Is there a gap in a qubit chain with the move 011 ↔ 101 ↔ 110?

Each site of an infinite chain has the states |0⟩, |1⟩, and H = Σhᵢ, where hᵢ acts on 3 consecutive sites as P₁ + (1/2)P₂, with orthogonal projectors on
P₁: 2|011⟩ − 3|101⟩ + 2|110⟩
P₂: the span of |010⟩, |100⟩, |111⟩
Bound Δ, the infimum of the positive spectrum over all finite defects and domain walls between zero-energy states.

All bounds are rounded outwards (lower ones down, upper ones up). The percentage width comes from the printed bounds, as does the percentage after “at least”, which is rounded down.

The moves conserve the count N(1). Up to period 3, the repeating pattern on which no term acts is 0.

Upper bounds. H maps a finite defect in such patterns only to other shapes and positions of it, and any positive level among these is at least Δ (z is the Bloch phase per step, tried at ±1). A search of hundreds of defects for low levels gave these examples:
- …000 1 000… cannot move. On it H = 1.
- …000 11 000… and …000 101 000… form a closed class, which travels in steps of 1. On it 34H = [[33+8z+8z⁻¹,−12−12z⁻¹], [−12−12z,69]]. At z = −1 the lowest level is 1/2.

On 4 sites, h₁+h₂ splits the strings on which it acts into connected classes:
0010 (and 2 more with this spectrum): 1/2
0011 0101 0110 1010 1100: [[8,−12,8,0,0], [−12,35,−12,0,0], [8,−12,16,−12,8], [0,0,−12,35,−12], [0,0,8,−12,25]]/34, characteristic polynomial (2x − 1)(1156x⁴ − 3468x³ + 2945x² − 548x + 16), eigenvalues 0.0358, 0.207, 1/2, 1.21, …
0100 (and 1 more with this spectrum): 1
0111 1011 1101 1110: [[25,−12,8,0], [−12,26,−24,8], [8,−24,26,−12], [0,8,−12,25]]/34, characteristic polynomial (34x² − 27x + 1)(34x² − 75x + 25), eigenvalues (27 − √593)/68, (75 − 5√89)/68, (27 + √593)/68, (75 + 5√89)/68

On 5 sites, h₁+h₂+h₃ has these classes:
00010 (and 2 more with this spectrum): 1/2
00011 00101 00110 01010 01100 10100 11000: [[8,−12,8,0,0,0,0], [−12,35,−12,0,0,0,0], [8,−12,16,−12,8,0,0], [0,0,−12,52,−12,0,0], [0,0,8,−12,33,−12,8], [0,0,0,0,−12,52,−12], [0,0,0,0,8,−12,25]]/34, eigenvalues 0.0445, 0.226, 0.548, 0.720, …
00100 (and 3 more with this spectrum): 1
the 10 strings connected to 00111: eigenvalues 0.213, 0.329, 1/2, 0.528, …
01111 10111 11011 11101 11110: [[42,−12,8,0,0], [−12,43,−24,8,0], [8,−24,34,−24,8], [0,8,−24,43,−12], [0,0,8,−12,42]]/34, characteristic polynomial (17x − 13)(2x − 3)(578x³ − 2159x² + 1940x − 327), eigenvalues 0.219, 13/17, 1.05, 3/2, …
11111: 3/2

A short certificate, checked exactly, is M = 0.55{h₁,h₂} + 0.3{h₂,h₃} + 0.15{h₃,h₄} + 0.65{h₁,h₃} + 0.35{h₂,h₄} + {h₁,h₄} + ΣᵢΣ_P aᵢ(P) g(P) Pᵢ ≥ 0, where h = Σg(P) P:
projector | g | a₁, a₂, a₃, a₄ | g − Σa
P₁ | 1 | 0.05, 0.2, 0.2, 0.26 | 0.29
P₂ | 1/2 | 0.01, 0.08, 0.1, 0.02 | 0.29
The anticommutators have total weight 1 at each distance up to 3, as in H², and farther terms commute and have products ≥ 0. So the translates of M add up to at most H² − 0.29H, and Δ ≥ 0.29.

Lower bounds. Let εₘ be the least nonzero level of m consecutive terms with open ends. Terms more than 2 apart commute, so their products are ≥ 0, and ‖h‖ ≤ 1. Squaring the block and adding its translates, as Knabe did, then gives Δ ≥ (mεₘ − 2²)/(m − 2), which no length below makes positive. More flexibly, a semidefinite program makes Σᵢⱼhᵢhⱼ/(m − |i − j|) − γΣhᵢ/m + Y⊗1 − 1⊗Y ≥ 0 on the block, where Y acts on the excited states of m − 1 terms, within each class of strings that they connect. Over all translates Y cancels and only distant products are missing, so H² ≥ γH and Δ ≥ γ.
m | largest matrix | εₘ ≥ | in the class of | unknowns in Y | γ | seconds
3 | 10 | 0.0444 | 00011 | 30 | fails (≈ −0.14) | 0.02
4 | 20 | 0.0446 | 000011 | 106 | 0.499999 | 0.06
5 | 35 | 0.0446 | 0000011 | – | not run | 0.02
6 | 70 | 0.0446 | 00000011 | – | not run | 0.09
7 | 126 | 0.0446 | 000000011 | – | not run | 0.04
8 | 252 | 0.0446 | 0000000011 | – | not run | 0.1

What mattered at m = 4. Each version of that inequality is limited by a worst block state (uncertified), whose products at distance 0, 1, … add up to about the best γ, in units of its energy. With Y = 0 it has <1, 7, 58, 35% of its energy on successive terms, whereas Y forces equal shares.
version | % of its energy in the leading parts of h | products by distance | γ
Y = 0 | P₁: 54, P₂: 46 | 0.771, −1.046, 0.147, 0.004 | none
no products beyond distance 2 | P₂: 82, P₁: 18 | 0.592, −0.368, −0.354 | none
full | P₂: 100 | 0.500, ≈0, ≈0, ≈0 | 0.499999

So 0.499999 ≤ Δ ≤ 1/2, a width of under 0.001% of the upper bound. The level ε₈ ≤ 0.0447, with ≈0, ≈0, ≈0, ≈0, <1, 12, 53, 35% of its energy on successive terms, lies at least 91% below Δ: the ends put it inside the bulk gap.